Exact dimer ground states of a spin-(1, 1, 5/2) chain with one dimer and a lone spin per cell

Each cell n ∈ ℤ has spins aₙ, bₙ and cₙ of lengths 1, 1 and 5/2 (ħ = 1), in that order. With Tₙ = aₙ + bₙ,

H = D + λV, D = Σₙ 0.5 Tₙ², V = Σₙ [bₙ·Tₙ₊₁ + cₙ·Tₙ₊₁ + aₙ₊₁·Tₙ].

Singlets on these dimers have energy 0. Bracket the range −λ₋ ≤ λ ≤ λ₊ in which no state is lower.

Bounds are rounded outwards (lower ones down, upper ones up), but values after ≈ are rounded to the nearest. Percentages come from the printed bounds.

If C is a spin, or a sum of spins, outside a dimer of total spin T, and has length at most ℓ, then −r T²/2 ≤ C·T ≤ ℓ T²/2, with r = 1 for ℓ = ½ and ℓ + 1 otherwise, the triplet being the worst case. H ≥ 0 as long as each dimer's term in D pays for its terms in λV.

For λ > 0, the terms of V, grouped by dimer, obey (bₙ₋₁ + cₙ₋₁ + aₙ₊₁)·Tₙ ≥ −(11/2) Tₙ²/2, so λ₊ ≥ 2/11.

Any state with ⟨λV⟩ < 0 wins once |λ| > ⟨D⟩/|⟨V⟩|. Trial states that gained little or nothing are left out. As a product state that repeats every two cells, couple b₁ + c₁ (spin 7/2) with a₂ to total spin 5/2, pointing down, so that ⟨b₁·a₂⟩ = −9/7, ⟨c₁·a₂⟩ = −45/14, ⟨bᶻ₁⟩ = −45/49, ⟨cᶻ₁⟩ = −225/98 and ⟨aᶻ₂⟩ = 5/7; likewise b₂ + c₂ with a₃, pointing up. Per cell this has ⟨D⟩ = 911/343 and ⟨V⟩ = −3172/343, so λ₊ ≤ 911/3172 ≈ 0.2872. The best state of a finite run, with singlets and unpolarized lone spins elsewhere, gives λ₊ ≤ 2/7 on c₁a₂b₂ (total spin 3/2), 0.2620 on a₁…b₂ (3/2) and 0.2353 on c₁…b₃ (2). Matrix-product states of bond dimension χ give λ₊ ≤ 0.9857/4.5670 ≤ 0.2159 (χ = 4), 0.7880/3.8221 ≤ 0.2062 (χ = 8), 0.7354/3.5933 ≤ 0.2047 (χ = 16) and 0.7298/3.5742 ≤ 0.2042 (χ = 32). Sharing each term among its copies in a cluster, equally or optimally, gives these lower bounds on λ₊:

best cluster tried of each length | equal shares | optimized | short of 0.2042 by | time
a₁…b₂ | 0.1309 | 0.175 | 14% | 0.05 s
c₁…b₃ | 0.183 | 0.183 | 10% | 0.2 s
b₁…b₃ | 0.178 | 0.189 | 7.4% | 2 s

So 0.189 ≤ λ₊ ≤ 0.2042. The lower bound comes from the row b₁…b₃, and the upper from the state with χ = 32, by separate certificates that are not printed.

For λ < 0, the terms of −V, grouped by dimer, obey −(bₙ₋₁ + cₙ₋₁ + aₙ₊₁)·Tₙ ≥ −(9/2) Tₙ²/2, so λ₋ ≥ 2/9. H is also the sum of the translates of

0.1 T₁² + 0.4 T₂² + λ[b₁·T₂ + c₁·T₂ + a₂·T₁],

which on a₁…b₂ first turns negative at |λ| = 0.3169 for total spin 5/2, 0.2313 for 7/2, 0.2535 for 9/2 and 0.2855 for 11/2 (and no sooner for any other), so λ₋ ≥ 0.231.

As a product state that repeats every cell, point a₁, b₁, c₁ up. Per cell this has ⟨D⟩ = 3 and ⟨V⟩ = 9, so λ₋ ≤ 1/3. Finite runs give λ₋ ≤ 0.3018 on c₁…b₃ (total spin 6). Matrix-product states give λ₋ ≤ 1.1044/3.9708 ≤ 0.2782 (χ = 4), 0.8316/3.1772 ≤ 0.2618 (χ = 8), 0.7071/2.7824 ≤ 0.2542 (χ = 16) and 0.6681/2.6491 ≤ 0.2522 (χ = 32). Clusters give these lower bounds on λ₋:

best cluster tried of each length | equal shares | optimized | short of 0.2522 by | time
a₁…b₂ | 0.177 | 0.231 | 8.4% | 0.04 s
c₁…b₃ | 0.238 | 0.238 | 5.6% | 0.2 s
b₁…b₃ | 0.2219 | 0.238 | 5.6% | 2 s

So 0.238 ≤ λ₋ ≤ 0.2522. The lower bound comes from the row c₁…b₃, and the upper from the state with χ = 32, by separate certificates that are not printed.